Ground state of a quantum tree with seven Dirichlet ends

The wires are AB, AC, CD, DE, DF, EG, FH, GJ, HI, IK, IL, LM, AO, CO, EO, FO, GO, HO, LO of length 1. On each, the Hamiltonian is −d²/dx². At an end marked O, ψ = 0. At the vertices A to M, ψ is continuous and its outgoing slopes add up to zero. Bound the lowest level λ₁.

Bounds are rounded outwards (lower ones down, upper ones up), and the tabulated energies are rounded up. Gaps come from the printed bounds.

The total length is 19, and cutting AB, GJ, IK or LM would isolate a part from O, so rearrangement onto an interval with one free end gives λ₁ ≥ π²/1444 ≥ 0.00683.

The torsion function w solves −w″ = 1. Its vertex values, named after the vertices, obey Σ(own − neighbour's)/ℓ = Σℓ/2, summed over a vertex's wires, of lengths ℓ:

6A − 2B − 2C = 3
−2A + 2B = 1
−2A + 6C − 2D = 3
−2C + 6D − 2E − 2F = 3
−2D + 6E − 2G = 3
−2D + 6F − 2H = 3
−2E + 6G − 2J = 3
−2F + 6H − 2I = 3
−2H + 6I − 2K − 2L = 3
−2G + 2J = 1
−2I + 2K = 1
−2I + 6L − 2M = 3
−2L + 2M = 1

So (A, B, C, D, E, F, G, H, I, J, K, L, M) = (657, 820, 662, 840, 662, 707, 657, 792, 1180, 820, 1343, 916, 1079)/326.

wire | ℓ | w, with x from the first end | maximum | ∫w | ∫w²
AB | 1 | 657/326 + x − x²/2 | 2.515 at B | 2.349 | 5.5385
AC | 1 | 657/326 + 84x/163 − x²/2 | 2.148 at x = 84/163 | 2.106 | 4.4381
CD | 1 | 331/163 + 341x/326 − x²/2 | 2.577 at D | 2.387 | 5.7241
DE | 1 | 420/163 − 15x/326 − x²/2 | 2.577 at D | 2.387 | 5.7241
DF | 1 | 420/163 + 15x/163 − x²/2 | 2.581 at x = 15/163 | 2.456 | 6.0474
EG | 1 | 331/163 + 79x/163 − x²/2 | 2.148 at x = 79/163 | 2.106 | 4.4381
FH | 1 | 707/326 + 124x/163 − x²/2 | 2.458 at x = 124/163 | 2.382 | 5.6829
GJ | 1 | 657/326 + x − x²/2 | 2.515 at J | 2.349 | 5.5385
HI | 1 | 396/163 + 551x/326 − x²/2 | 3.620 at I | 3.108 | 9.7783
IK | 1 | 590/163 + x − x²/2 | 4.120 at K | 3.953 | 15.6482
IL | 1 | 590/163 − 101x/326 − x²/2 | 3.620 at I | 3.298 | 10.9332
LM | 1 | 458/163 + x − x²/2 | 3.310 at M | 3.143 | 9.9016
AO | 1 | 657/326 − 247x/163 − x²/2 | 2.015 at A | 1.091 | 1.5301
CO | 1 | 331/163 − 499x/326 − x²/2 | 2.031 at C | 1.099 | 1.5521
EO | 1 | 331/163 − 499x/326 − x²/2 | 2.031 at E | 1.099 | 1.5521
FO | 1 | 707/326 − 272x/163 − x²/2 | 2.169 at F | 1.168 | 1.7568
GO | 1 | 657/326 − 247x/163 − x²/2 | 2.015 at G | 1.091 | 1.5301
HO | 1 | 396/163 − 629x/326 − x²/2 | 2.429 at H | 1.298 | 2.1782
LO | 1 | 458/163 − 753x/326 − x²/2 | 2.810 at L | 1.488 | 2.8742

For a positive function, the least value of −w″/w is a lower bound (Barta), so λ₁ ≥ 1/max w ≥ 0.2427. As a trial state, w gives λ₁ ≤ ∫w/∫w² ≈ 40.358/102.37, at most 0.3943.

Grounding one more vertex (ψ = 0 there) gives a lowest level of at most λ₂. The new torsion function peaks at 4.080 for A, 4.101 for B, 4.018 for C, 23/6 for D, 4.018 for E, 7/2 for F, 4.080 for G, 5/2 for H, 2.466 for I, 4.101 for J, 2.489 for K, 2.492 for L and 3.260 for M. With I grounded it has A = 287/146, B = 180/73, C = 141/73, D = 170/73, E = 141/73, F = 237/146, G = 287/146, H = 76/73, J = 180/73, K = 1/2, L = 1, M = 3/2 and peaks at B and at J, so Barta gives λ₂ ≥ 0.405.

With more digits, the energy of w is 40.35787/102.3665 ≈ 0.39425, and its variance is 19/102.3665 − 0.39425² ≈ 0.030175. Temple's bound is 0.39425 − 0.030175/(0.405 − 0.39425), which leaves nothing. Each further step solves −v″ = w and replaces w by v. The table gives its energy and variance, and Temple's bound both with λ₂ ≥ 0.405 and with λ₂ ≥ 0.528, which an exact count of levels proves.

step | upper | variance | lower, with 0.405 | with 0.528 | smaller gap/upper | time so far
1 | 0.3943 | 0.030175 | no bound | 0.1686 | 57% | <1 ms
2 | 0.3686 | 0.00370 | 0.2669 | 0.3453 | 6.3% | 3 ms
3 | 0.3565 | 0.001772 | 0.3199 | 0.3461 | 2.9% | 5 ms
4 | 0.35076 | 0.00081 | 0.3358 | 0.3461 | 1.3% | 8 ms

With the bound on λ₂ at 1.51 times the last energy, this converges slowly. On a wire of length ℓ, a solution of energy k² is fixed by its end values, which allows an exact count. The number of levels below k² is Σ⌊kℓ/π⌋ plus the number of negative Gaussian pivots of the vertex matrix with diagonal Σ cot kℓ and off-diagonals −1/sin kℓ.

Here every kℓ is below π, so only the pivots count.

k | pivots, A to M | count
0.5884 | 4.50, 0.777, 3.10, 3.45, 3.56, 3.31, 3.51, 3.50, 3.57, 0.569, 0.587, 2.17, 6.0×10⁻⁵ | 0
0.5885 | 4.50, 0.776, 3.10, 3.45, 3.55, 3.31, 3.51, 3.49, 3.57, 0.568, 0.586, 2.16, −0.00093 | 1

The count alone gives 0.34621 ≤ λ₁ ≤ 0.34634.